The cost of spin 19 in Cm⁵⁸⁺

In atomic units and in the continuum, 38 electrons around a fixed charge 96 have H = Σ (pᵢ²/2 − 96/rᵢ) + Σ 1/rᵢⱼ, with 703 pairs. E is the lowest energy, and E′ the lowest with 38 spins up and 0 down (total spin 19). Bound Δ = E′ − E.

Final and intermediate bounds are rounded outwards (lower ones down, upper ones up), with their coefficients rounded in the safe direction. Percentages come from the printed numbers.

1. Bare shells. Each spin has n² places at −4608/n². Freely filled, the shells hold 2, 8, 18, 10. At spin 19 they hold 1, 4, 9, 16, 8 up. Without repulsion,
E ≥ −4608·(2 + 8/4 + 18/9 + 10/16) = −30528,
E′ ≥ −4608·(1 + 4/4 + 9/9 + 16/16 + 8/25) ≥ −19907.

2. Screened shells. Let v = δ/(e^(δr) − 1). Lowering the centrifugal 1/r² to v² + δv makes −96v solvable (Eckart), with levels −(96/n − nδ/2)²/2 for all ℓ < n. Once n²δ ≥ 192 a level counts as 0, which is higher. The two fillings give at least
S = −(96 − δ/2)² − 4(48 − δ)² − 9(32 − 3δ/2)² = −27648 + 1344δ − 49δ²/2, if δ ≥ 12, which unbinds n = 4 and leaves 10 of the 38 at zero energy;
S′ = −(1/2)(96 − δ/2)² − 2(48 − δ)² − (9/2)(32 − 3δ/2)² − 8(24 − 2δ)² = −18432 + 1440δ − 177δ²/4, if δ ≥ 7.68, which unbinds n = 5 and leaves 8 of the 38 at zero energy.
A cloud with potential Q(1/r − v) turns p²/2 − 96/r into Q/96 of the screened operator plus 1 − Q/96 of the bare one, and each is filled separately.

3. Onsager's inequality. The kernel (1 − e^(−μr))/r < 1/r is positive definite, and completing its square about a potential u(r)/r with u(0) = 0 gives Σ 1/rᵢⱼ ≥ Σ u(rᵢ)/rᵢ − ½∫(u′² + u″²/μ²)dr − 19μ. For u = Q(1 − rv) the integral term is Q²(δ + δ³/(5μ²))(15 − π²)/36, and (15 − π²)/36 < 1/7. Here and below, the rows show each energy's best Q from a scan of integers, and one other.
Q = 38, μ = 1.6δ: E ≥ (19/48)S − (29/48)·30528 − (1444/7 + 1444/(35·1.6²) + 38·1.6/2)δ ≥ −29388 + 279.1δ − 9.698δ², at least −27382 for δ = 14.
Q = 43, μ = 1.8δ: E ≥ (43/96)S − (53/96)·30528 − (1849/7 + 1849/(35·1.8²) + 38·1.8/2)δ ≥ −29238 + 287.3δ − 10.98δ², at least −27359 for δ = 13.
Q = 38, μ = 1.6δ: E′ ≥ (19/48)S′ − (29/48)·19907 − (1444/7 + 1444/(35·1.6²) + 38·1.6/2)δ ≥ −19324 + 317.1δ − 17.52δ², at least −17890 for δ = 9.
Q = 42, μ = 1.7δ: E′ ≥ (7/16)S′ − (9/16)·19907 − (1764/7 + 1764/(35·1.7²) + 38·1.7/2)δ ≥ −19262 + 328.2δ − 19.36δ², at least −17872 for δ = 8.5.

4. Trial states. For this bound, take the fillings 1s² 2p⁶ 2s² 3d¹⁰ 3s² 3p⁶ 4f¹⁰ and 1s¹ 2p³ 2s¹ 3d⁵ 3s¹ 3p³ 4f⁷ 4s¹ 4p³ 4d⁵ 5g⁸, which needn't be the atom's own. Average over determinants and drop exchange. By Newton's theorem each pair repels by at most ⟨1/r⟩ of its later member, so each subshell sees a point charge Z* and can be hydrogenic. Within a nodeless one there is a further factor 1 − C(4n, 2n)/16ⁿ, at most 5/8 for 1s, 0.73 for 2p, 0.78 for 3d, 0.81 for 4f and 0.83 for 5g. Some combination of hydrogenic 3d and 4d is orthogonal to the 3d already chosen, and serves as 4d with energy at most −Z*²/32; likewise for 2s, 3s, 3p, 4s and 4p.
1s²: Z* = 96 − 5/16 = 95.6875, energy −2·95.6875²/2 ≤ −9156
2p⁶: Z* = 96 − 2 − 2.5·0.73 = 92.175, energy −6·92.175²/8 ≤ −6372
2s²: Z* = 96 − 8 − 0.5 = 87.5, energy −2·87.5²/8 ≤ −1914
3d¹⁰: Z* = 96 − 10 − 4.5·0.78 = 82.49, energy −10·82.49²/18 ≤ −3780
3s²: Z* = 96 − 20 − 0.5 = 75.5, energy −2·75.5²/18 ≤ −633
3p⁶: Z* = 96 − 22 − 2.5 = 71.5, energy −6·71.5²/18 ≤ −1704
4f¹⁰: Z* = 96 − 28 − 4.5·0.81 = 64.355, energy −10·64.355²/32 ≤ −1294
The sum gives E ≤ −24853.
1s¹ (1↑, 0↓): Z* = 96, energy −96²/2 = −4608
2p³ (3↑, 0↓): Z* = 96 − 1 − 0.73 = 94.27, energy −3·94.27²/8 ≤ −3332
2s¹ (1↑, 0↓): Z* = 96 − 4 = 92, energy −92²/8 = −1058
3d⁵ (5↑, 0↓): Z* = 96 − 5 − 2·0.78 = 89.44, energy −5·89.44²/18 ≤ −2222
3s¹ (1↑, 0↓): Z* = 96 − 10 = 86, energy −86²/18 ≤ −410
3p³ (3↑, 0↓): Z* = 96 − 11 − 1 = 84, energy −3·84²/18 = −1176
4f⁷ (7↑, 0↓): Z* = 96 − 14 − 3·0.81 = 79.57, energy −7·79.57²/32 ≤ −1384
4s¹ (1↑, 0↓): Z* = 96 − 21 = 75, energy −75²/32 ≤ −175
4p³ (3↑, 0↓): Z* = 96 − 22 − 1 = 73, energy −3·73²/32 ≤ −499
4d⁵ (5↑, 0↓): Z* = 96 − 25 − 2 = 69, energy −5·69²/32 ≤ −743
5g⁸ (8↑, 0↓): Z* = 96 − 30 − 3.5·0.83 = 63.095, energy −8·63.095²/50 ≤ −636
The sum gives E′ ≤ −16243.

Result: Δ ≥ 24853 − 17872 = 6981 and Δ ≤ 27359 − 16243 = 11116. So the ground state of Cm⁵⁸⁺ has spin at most 18. The bare shells already prove this, with Δ ≥ 4946. The interval from 6981 to 11116 is 38.9% as wide as the bare value of Δ, which step 1 puts at 30528 − 19907 = 10621. A numerical mean field gives −25738 and −16881, so Δ ≈ 8857 (uncertified).

Second case. The cost of spin 18 in Tc⁵⁺. 38 electrons around a fixed charge 43 have H = Σ (pᵢ²/2 − 43/rᵢ) + Σ 1/rᵢⱼ, with 703 pairs. E is the lowest energy, and E′ the lowest with 37 spins up and 1 down (total spin at least 18).

1. Bare shells. Each spin has n² places at −1849/(2n²). Freely filled, the shells hold 2, 8, 18, 10. At spin 18 they hold 1, 4, 9, 16, 7 up and 1 down. Without repulsion,
E ≥ −(1849/2)·(2 + 8/4 + 18/9 + 10/16) = −97997/16 ≥ −6125,
E′ ≥ −(1849/2)·(2 + 4/4 + 9/9 + 16/16 + 7/25) ≥ −4882.

2. Screened shells. The two fillings give at least
S = −(43 − δ/2)² − 4(43/2 − δ)² − 9(43/3 − 3δ/2)² = −5547 + 602δ − 49δ²/2, if δ ≥ 43/8, which unbinds n = 4 and leaves 10 of the 38 at zero energy;
S′ = −(43 − δ/2)² − 2(43/2 − δ)² − (9/2)(43/3 − 3δ/2)² − 8(43/4 − 2δ)² = −9245/2 + 1333δ/2 − 355δ²/8, if δ ≥ 3.44, which unbinds n = 5 and leaves 7 of the 38 at zero energy.

3. Onsager's inequality. The kernel (1 − e^(−μr))/r < 1/r is positive definite, and completing its square about a potential u(r)/r with u(0) = 0 gives Σ 1/rᵢⱼ ≥ Σ u(rᵢ)/rᵢ − ½∫(u′² + u″²/μ²)dr − 19μ.
Q = 38, μ = 1.6δ: E ≥ (38/43)S − (5/43)·6125 − (1444/7 + 1444/(35·1.6²) + 38·1.6/2)δ ≥ −5615 + 279.1δ − 21.66δ², at least −4716 for δ = 6.4.
Q = 43, μ = 1.8δ: E ≥ S − (1849/7 + 1849/(35·1.8²) + 38·1.8/2)δ ≥ −5547 + 287.3δ − 24.5δ², at least −4705 for δ = 5.9.
Q = 38, μ = 1.6δ: E′ ≥ (38/43)S′ − (5/43)·4882 − (1444/7 + 1444/(35·1.6²) + 38·1.6/2)δ ≥ −4653 + 336.1δ − 39.22δ², at least −3933 for δ = 4.3.
Q = 42, μ = 1.7δ: E′ ≥ (42/43)S′ − (1/43)·4882 − (1764/7 + 1764/(35·1.7²) + 38·1.7/2)δ ≥ −4629 + 349.2δ − 43.35δ², at least −3926 for δ = 4.

4. Trial states.
1s²: Z* = 43 − 5/16 = 42.6875, energy −2·42.6875²/2 ≤ −1822
2p⁶: Z* = 43 − 2 − 2.5·0.73 = 39.175, energy −6·39.175²/8 ≤ −1151
2s²: Z* = 43 − 8 − 0.5 = 34.5, energy −2·34.5²/8 ≤ −297
3d¹⁰: Z* = 43 − 10 − 4.5·0.78 = 29.49, energy −10·29.49²/18 ≤ −483
3s²: Z* = 43 − 20 − 0.5 = 22.5, energy −2·22.5²/18 ≤ −56
3p⁶: Z* = 43 − 22 − 2.5 = 18.5, energy −6·18.5²/18 ≤ −114
4f¹⁰: Z* = 43 − 28 − 4.5·0.81 = 11.355, energy −10·11.355²/32 ≤ −40
The sum gives E ≤ −3963.
1s²: Z* = 43 − 5/16 = 42.6875, energy −2·42.6875²/2 ≤ −1822
2p³ (3↑, 0↓): Z* = 43 − 2 − 0.73 = 40.27, energy −3·40.27²/8 ≤ −608
2s¹ (1↑, 0↓): Z* = 43 − 5 = 38, energy −38²/8 ≤ −180
3d⁵ (5↑, 0↓): Z* = 43 − 6 − 2·0.78 = 35.44, energy −5·35.44²/18 ≤ −348
3s¹ (1↑, 0↓): Z* = 43 − 11 = 32, energy −32²/18 ≤ −56
3p³ (3↑, 0↓): Z* = 43 − 12 − 1 = 30, energy −3·30²/18 = −150
4f⁷ (7↑, 0↓): Z* = 43 − 15 − 3·0.81 = 25.57, energy −7·25.57²/32 ≤ −143
4s¹ (1↑, 0↓): Z* = 43 − 22 = 21, energy −21²/32 ≤ −13
4p³ (3↑, 0↓): Z* = 43 − 23 − 1 = 19, energy −3·19²/32 ≤ −33
4d⁵ (5↑, 0↓): Z* = 43 − 26 − 2 = 15, energy −5·15²/32 ≤ −35
5g⁷ (7↑, 0↓): Z* = 43 − 31 − 3·0.83 = 9.51, energy −7·9.51²/50 ≤ −12
The sum gives E′ ≤ −3400.

Result: Δ ≥ 3963 − 3926 = 37 and Δ ≤ 4705 − 3400 = 1305. So the ground state of Tc⁵⁺ has spin at most 17. The bare shells alone give Δ ≥ −919, so the proof needs the screening. The interval from 37 to 1305 is 102% as wide as the bare value of Δ, which step 1 puts at 6125 − 4882 = 1243. A numerical mean field gives −4199 and −3571, so Δ ≈ 628 (uncertified).